28 free fermions in a floor plan of twelve rectangles

· · A · ·
· B C D E
· F G H ·
I J K L ·

The lettered columns are 1, 1, 1, 1 and 3 wide, and the rows, from the top, 2, 2, 1 and 2 high. Spinless fermions fill the lowest 28 levels λₙ of the continuum −∇² in their union, which has hard walls. Bound each level and the total energy. Which particle numbers close a shell?

Bounds, including those on the gaps between levels, are rounded outwards (lower ones down, upper ones up). Gaps and percentages come from the printed bounds.

With area 25, the Li–Yau bound on the sum is 2π×28²/25 ≥ 197.0. Cutting the region into rectangles, and freeing each side that isn't entirely wall, lowers every level. A rectangle's levels are π² times the sum of (half-waves/length)² along x and y:

piece | size | hard on | levels/π²
A | 1×2 | left, right, top | 1 + (1/4)² = 17/16; 1 + (3/4)² = 25/16; too high: 1 + (5/4)² = 41/16
BCDFGH | 3×3 | left | (1/6)² + 0 = 1/36; (1/6)² + (1/3)² = 5/36; (1/2)² + 0 = 1/4; (1/2)² + (1/3)² = 13/36; (1/6)² + (2/3)² = 17/36; (1/2)² + (2/3)² = 25/36; (5/6)² + 0 = 25/36; (5/6)² + (1/3)² = 29/36; (1/6)² + 1 = 37/36; (5/6)² + (2/3)² = 41/36; (1/2)² + 1 = 5/4; (7/6)² + 0 = 49/36; (7/6)² + (1/3)² = 53/36; too high: (5/6)² + 1 = 61/36
E | 3×2 | right, bottom, top | (1/6)² + (1/2)² = 5/18; (1/2)² + (1/2)² = 1/2; (5/6)² + (1/2)² = 17/18; (1/6)² + 1 = 37/36; (1/2)² + 1 = 5/4; too high: (7/6)² + (1/2)² = 29/18
IJKL | 4×2 | left, right, bottom | (1/4)² + (1/4)² = 1/8; (1/2)² + (1/4)² = 5/16; (1/4)² + (3/4)² = 5/8; (3/4)² + (1/4)² = 5/8; (1/2)² + (3/4)² = 13/16; 1 + (1/4)² = 17/16; (3/4)² + (3/4)² = 9/8; 1 + (3/4)² = 25/16; too high: (1/4)² + (5/4)² = 13/8

Hard partitions raise every level:

piece | size | levels/π²
A, I | 1×2 | 1 + (1/2)² = 5/4; 1 + 1 = 2; too high: 1 + (3/2)² = 13/4
BCDFGHJKL | 3×5 | (1/3)² + (1/5)² = 34/225; (1/3)² + (2/5)² = 61/225; (1/3)² + (3/5)² = 106/225; (2/3)² + (1/5)² = 109/225; (2/3)² + (2/5)² = 136/225; (1/3)² + (4/5)² = 169/225; (2/3)² + (3/5)² = 181/225; 1 + (1/5)² = 26/25; (2/3)² + (4/5)² = 244/225; (1/3)² + 1 = 10/9; 1 + (2/5)² = 29/25; 1 + (3/5)² = 34/25; (2/3)² + 1 = 13/9; (1/3)² + (6/5)² = 349/225; 1 + (4/5)² = 41/25; (4/3)² + (1/5)² = 409/225; (2/3)² + (6/5)² = 424/225; (4/3)² + (2/5)² = 436/225; 1 + 1 = 2; too high: (1/3)² + (7/5)² = 466/225
E | 3×2 | (1/3)² + (1/2)² = 13/36; (2/3)² + (1/2)² = 25/36; (1/3)² + 1 = 10/9; 1 + (1/2)² = 5/4; (2/3)² + 1 = 13/9; 1 + 1 = 2; too high: (4/3)² + (1/2)² = 73/36

Crouzeix–Raviart levels μₙ on triangles of diameter at most h give 1/λₙ ≤ 1/μₙ + (0.1893h)² (Liu). This proves λ₃₃ ≥ 21.3, which lets the Lehmann–Goerisch method turn 32 piecewise polynomial Ritz functions into lower bounds. Level by level, there are four lower bounds and two upper ones:

n | ≥ cut | ≥ enclosing 7×7 box | ≥ Liu | ≥ Lehmann | ≤ Ritz | ≤ partitioned
1 | 0.27 | 0.40 | 1.31 | 1.3222 | 1.3223 | 1.50
2 | 1.23 | 1.00 | 2.19 | 2.2134 | 2.2135 | 2.68
3 | 1.37 | 1.00 | 3.08 | 3.0970 | 3.0971 | 3.57
4 | 2.46 | 1.61 | 3.86 | 3.8885 | 3.8886 | 4.65
5 | 2.74 | 2.01 | 4.16 | 4.1920 | 4.1922 | 4.79
6 | 3.08 | 2.01 | 4.70 | 4.7457 | 4.7458 | 5.97
7 | 3.56 | 2.61 | 5.71 | 5.7520 | 5.7522 | 6.86
8 | 4.66 | 2.61 | 6.65 | 6.7130 | 6.7131 | 7.42
9 | 4.93 | 3.42 | 6.93 | 7.0078 | 7.0079 | 7.94
10 | 6.16 | 3.42 | 7.91 | 7.9877 | 7.9879 | 10.27
11 | 6.16 | 3.62 | 8.78 | 8.8804 | 8.8806 | 10.71
12 | 6.85 | 4.02 | 9.28 | 9.4032 | 9.4034 | 10.97
13 | 6.85 | 4.02 | 9.85 | 10.0118 | 10.0120 | 10.97
14 | 7.95 | 5.03 | 10.49 | 10.6135 | 10.6137 | 11.45
15 | 8.01 | 5.03 | 10.71 | 10.8378 | 10.8380 | 12.34
16 | 9.32 | 5.23 | 11.42 | 11.5631 | 11.5632 | 12.34
17 | 10.14 | 5.23 | 11.50 | 11.6479 | 11.6481 | 12.34
18 | 10.14 | 5.84 | 12.04 | 12.2022 | 12.2025 | 13.43
19 | 10.48 | 5.84 | 12.62 | 12.7909 | 12.7911 | 14.26
20 | 10.48 | 6.44 | 13.40 | 13.5881 | 13.5884 | 14.26
21 | 11.10 | 6.84 | 13.91 | 14.1528 | 14.1535 | 15.31
22 | 11.24 | 6.84 | 14.39 | 14.6178 | 14.6186 | 16.19
23 | 12.33 | 7.45 | 15.27 | 15.5226 | 15.5233 | 17.95
24 | 12.33 | 7.45 | 15.31 | 15.5500 | 15.5507 | 18.60
25 | 13.43 | 8.05 | 16.70 | 17.0151 | 17.0170 | 19.13
26 | 14.53 | 8.05 | 16.79 | 17.1019 | 17.1034 | 19.74
27 | 15.42 | 8.25 | 17.40 | 17.6911 | 17.6935 | 19.74
28 | 15.42 | 8.25 | 17.94 | 18.3211 | 18.3278 | 19.74

Below, bracketing sums the cut and partitioned columns, and the finer Liu row and the last row sum theirs. The other rows are separate runs. Rows with a polynomial degree use Lehmann–Goerisch and Ritz, on meshes that are plain or graded towards the re-entrant corners. Liu's totals are compared with the last upper bound.

method | size | total ≥ | total ≤ | gap/upper | time
bracketing | 4 and 4 pieces | 222 | 326 | 32% | –
Liu, h = 0.56 | 474 edges | 237.4 | – | 18% | 90 ms
Liu, h = 0.14 | 7944 edges | 284.3 | – | 1.4% | 1.2 s
degree 2 | 139 functions | no bound, as Ritz value 32 is 25.71 | 314.4 | – | 10 ms
degree 3 | 334 functions | 274 | 291 | 5.8% | 40 ms
degree 3, graded | 778 functions | 281.1 | 290.0 | 3.1% | 70 ms
degree 5, graded | 3496 functions | 288.430 | 288.450 | 0.0069% | 0.4 s

With λ₂₉ ≥ 18.8968, the lower bounds' mean spacing is 0.628. The widest proved gaps follow 24 particles (at least 1.46, or 2.3 spacings), six particles (at least 1.00, or 1.6 spacings) and nine particles (at least 0.979, or 1.6 spacings). Even the narrowest, after 23 particles, is at least 0.026, so all 28 levels are simple.